Band bottom of a hexagonal array of quantum dots with space group P6₁

A particle in the infinite continuum has H = −∇²/(4π²) + V. The cell is spanned by two unit vectors 120° apart and a perpendicular one of length 0.8. With centres in fractional coordinates, V = −2 in balls of radius 0.18 centred at (0.15, 29/60, 5/6), (1/3, 0.85, 1/2), (29/60, 1/3, 2/3), (31/60, 2/3, 1/6), (2/3, 0.15, 0) and (0.85, 31/60, 1/3); and V = 0 elsewhere. Bound its least energy E₀.

Bounds are rounded outwards (lower ones down, upper ones up), and each term in a sum's upper bound is rounded up. Percentage widths come from the printed numbers.

The balls fill f = 6×(4π/3)×0.18³/(0.8×√3/2) ≈ 0.21156 of the cell. So ⟨V⟩ ≈ −0.42312, its variance is σ² ≈ 0.6672, and −2 ≤ E₀ ≤ −0.423. Wave vectors are listed in the reciprocal basis, so exp(2πi G·r) is periodic for integers G = (h, j, l), and |G|² = (4/3)[h² + hj + j² + 1.171875l²]. The ground state is periodic, and every wave but the constant has kinetic energy t = |G|² ≥ 4/3. Temple's bound fails, since 4/3 − 2 doesn't exceed ⟨V⟩. Capping all those t at 4/3 lowers H to 4/3 + V minus 4/3 times the projector on the constant. So E is a lower bound if 4/3 + V − E is positive, with harmonic mean at least 4/3. At E = −1.156 that mean is 1/(0.21156/(4/3 − 0.844) + 0.78844/(4/3 + 1.156)) ≈ 1.3350.

The Fourier coefficients are V(G) = V f F S, where F = 3(sin x − x cos x)/x³ at x = 2π|G| × radius, and S is the mean of exp(−2πi G·r) over the centres. Let w sum |V(G)|² over a set of equivalent G, so that by Parseval the w total σ². Among the first shells, it vanishes for (0, 0, 1) and (0, 0, 2). Off the constant, H ≥ t − 2, so by the Schur complement any E below −2/3 with Σ w/(t − 2 − E) ≤ ⟨V⟩ − E is a lower bound. Try E = −0.885, with F and w calculated from unrounded values:

G | count | t | x | F | S | w | w/(t − 1.115) ≤
(1, 0, 0) | 6 | 4/3 | 1.31 | 0.840 | −0.302 | 0.06916 | 0.3168
(1, 0, 1) | 12 | 139/48 | 1.92 | 0.675 | 0.264 + 0.171i | 0.09689 | 0.0545
(1, 1, 0) | 6 | 4 | 2.26 | 0.573 | 0.048 | 0.000818 | 0.0003
(2, 0, 0) | 6 | 16/3 | 2.61 | 0.465 | 0.056 | 0.000737 | 0.0002
(1, 1, 1) | 12 | 5.5625 | 2.67 | 0.447 | −0.478 + 0.276i | 0.1311 | 0.0295
(2, 0, 1) | 12 | 331/48 | 2.97 | 0.355 | 0.215 − 0.482i | 0.07519 | 0.0131

The remaining 0.2933, or 44% of σ², has t ≥ 91/12 and adds at most 0.0454. The total, 0.4598, is under ⟨V⟩ − E ≥ 0.4618, so E₀ ≥ −0.885, which beats −1.156.

In real space, cut out a ball of radius 0.207 around each dot, with a free (Neumann) wall, which can only lower the energy. These don't overlap, and H ≥ 0 between them. At E = −1.348 the radial solution sin(qr)/r has q ≈ 5.0735, no node, and u′/u ≈ −1.638 at r = 0.18. The outer solution, with decay rate 7.295 and no slope at the wall, has the lower value −1.639 there. Joined, they make a positive u with Hu ≥ Eu, so E₀ ≥ −1.348, which is no better than −0.885.

Now keep all waves below t = Λ, and write [g] for a function's matrix in them. Schur's bound subtracts ([V²] − [V]²)/(Λ − 2 − E) from [V]. Capping the kinetic energy at Λ replaces [V] by [1/(Λ + V − E)]⁻¹ − Λ + E, since a positive g is at least [1/g]⁻¹. Either way, E is a lower bound if t plus that matrix has no eigenvalue below E.

waves | Λ | Ritz (upper) | Schur | capped | width/(⟨V⟩ − E₀) | time
1 | 4/3 | −0.42 | −1.38 | −1.16 | 476% | 4 ms
21 | 4 | −0.50 | −0.76 | −0.71 | 135% | 5 ms
47 | 6.90 | −0.536 | −0.637 | −0.620 | 54% | 8 ms
149 | 14.1 | −0.575 | −0.594 | −0.593 | 12% | 60 ms
393 | 26.9 | −0.5762 | −0.5847 | −0.5844 | 5.3% | 0.6 s
977 | 148/3 | −0.5787 | −0.5817 | −0.5816 | 1.9% | 9.1 s

So −0.5816 ≤ E₀ ≤ −0.5787. The table's percentages take ⟨V⟩ − E₀ as 0.15558. From 149 waves on, the width falls about as Λ^−1.5. The Ritz state has kinetic energy 0.17, and 37% of its weight in the balls, which fill 21%.

Second-order perturbation theory has Σw/t ≈ 0.0519 + 0.0335 + 0.0002 + 0.0001 + 0.0236 + 0.0109, plus at most 0.0387. Its energy, in [−0.583, −0.543], isn't placed on either side of E₀ by these bounds.

At other strengths:

V scaled by | ⟨V⟩ | capped, one wave | E₀ from 393 waves
−1 | 0.423 | 0.178 | [0.3083, 0.3122]
0.25 | −0.106 | −0.145 | [−0.1149, −0.1144]
1 | −0.423 | −1.156 | [−0.5844, −0.5762]
4 | −1.692 | −6.990 | [−4.29, −4.16]